A one-dimensional mixture of two Bose gases and one Fermi gas with contact repulsion

Spinless particles fill an infinite line, with ħ = 1, total density 1 and pair potentials λc δ(x − x′). We bound the ground-state energy per particle, E, at λ = 0.02, 0.2, 1 and 10.

Species | Density | Mass | c with A | c with B | c with C
A (boson) | 0.5 | 1 | 2 | 2 | 1
B (boson) | 0.2 | 1 | 2 | 2 | 1
C (fermion) | 0.3 | 1 | 1 | 1 | –

Bounds on E and e(γ) are rounded outwards (lower ones down, upper ones up). Gaps come from the printed numbers.

A Lieb–Liniger gas of density n, inverse mass μ and coupling g has the energy density μn³e(γ)/2, with γ = g/(μn). Here e rises from γ at weak coupling to π²/3, and is enclosed from its integral equation, at the unrounded γ. The lowest state of any symmetry is bosonic, so this is a lower bound for any set of species that share μ and g. Split H into such pieces, where the μ's of those that hold a species add to at most its 1/mass, and the g's of those that hold a pair to at most its λc. The pieces' energies add to a lower bound. Like fermions never meet, so their coupling counts as ∞.

λ | Piece | n | μ | g | γ | e(γ) ≥ | Energy
0.02 | ABC | 1 | 0.03 | 0.02 | 0.667 | 0.46405 | 0.006961
0.02 | AB | 0.7 | 0.97 | 0.02 | 0.0295 | 0.027365 | 0.004552
0.02 | C | 0.3 | 0.97 | ∞ | ∞ | 3.2898 | 0.043080
So E ≥ 0.05459.
0.2 | ABC | 1 | 0.26 | 0.2 | 0.769 | 0.5206 | 0.06768
0.2 | AB | 0.7 | 0.74 | 0.2 | 0.386 | 0.2938 | 0.03729
0.2 | C | 0.3 | 0.74 | ∞ | ∞ | 3.289 | 0.03286
So E ≥ 0.1378.
1 | ABC | 1 | 0.57 | 1 | 1.75 | 0.9616 | 0.2741
1 | AB | 0.7 | 0.43 | 1 | 3.32 | 1.433 | 0.1057
1 | C | 0.3 | 0.43 | ∞ | ∞ | 3.289 | 0.0191
So E ≥ 0.398.
10 | ABC | 1 | 1 | 10 | 10.0 | 2.310 | 1.1550
So E ≥ 1.155. Unused coupling: AA 10, AB 10, BB 10.

From above, a group of species shares one Lieb–Liniger wavefunction, with μ averaged over its particles and g over its pairs. Groups that overlap are independent, and add the mean field λc n n′ for each two of their species. Separate domains divide the line; n is then the density inside one, and its energy is weighted by its share.

λ | Group | Domain (share) | n | μ | g | γ | e(γ) ≤ | Energy
0.02 | AB | 1 (1) | 0.7 | 1 | 0.04 | 0.0571 | 0.05156 | 0.008843
0.02 | C | 1 (1) | 0.3 | 1 | ∞ | ∞ | 3.290 | 0.044415
Mean field adds 0.004200, so E ≤ 0.05746.
0.2 | AB | 1 (1) | 0.7 | 1 | 0.4 | 0.571 | 0.4091 | 0.07016
0.2 | C | 1 (1) | 0.3 | 1 | ∞ | ∞ | 3.290 | 0.04442
Mean field adds 0.04200, so E ≤ 0.1566.
1 | AB | 1 (1) | 0.7 | 1 | 2 | 2.86 | 1.314 | 0.2254
1 | C | 1 (1) | 0.3 | 1 | ∞ | ∞ | 3.290 | 0.0444
Mean field adds 0.2100, so E ≤ 0.480.
10 | AB | 1 (0.68) | 35/34 | 1 | 20 | 19.4 | 2.7102 | 1.0052
10 | C | 2 (0.32) | 15/16 | 1 | ∞ | ∞ | 3.2899 | 0.4337
So E ≤ 1.439.

Method | λ = 0.02 | λ = 0.2 | λ = 1 | λ = 10
E ≥, pieces of one species (0.02 s per λ) | 0.04949 | 0.0821 | 0.152 | 0.243
E ≥, pieces of up to two species (0.06 s) | 0.05325 | 0.1173 | 0.317 | 0.701
E ≥, pieces of up to three species (0.07 s) | 0.05459 | 0.1378 | 0.398 | 1.155
E ≤, all independent | 0.05770 | 0.1642 | 0.563 | 4.344
E ≤, one group | 1.64494 | 1.6450 | 1.645 | 1.645
E ≤, all apart | 0.11551 | 0.3204 | 0.723 | 1.440
E ≤, best grouping | 0.05746 | 0.1566 | 0.480 | 1.439
best gap/upper bound | 5.0% | 12% | 17% | 20%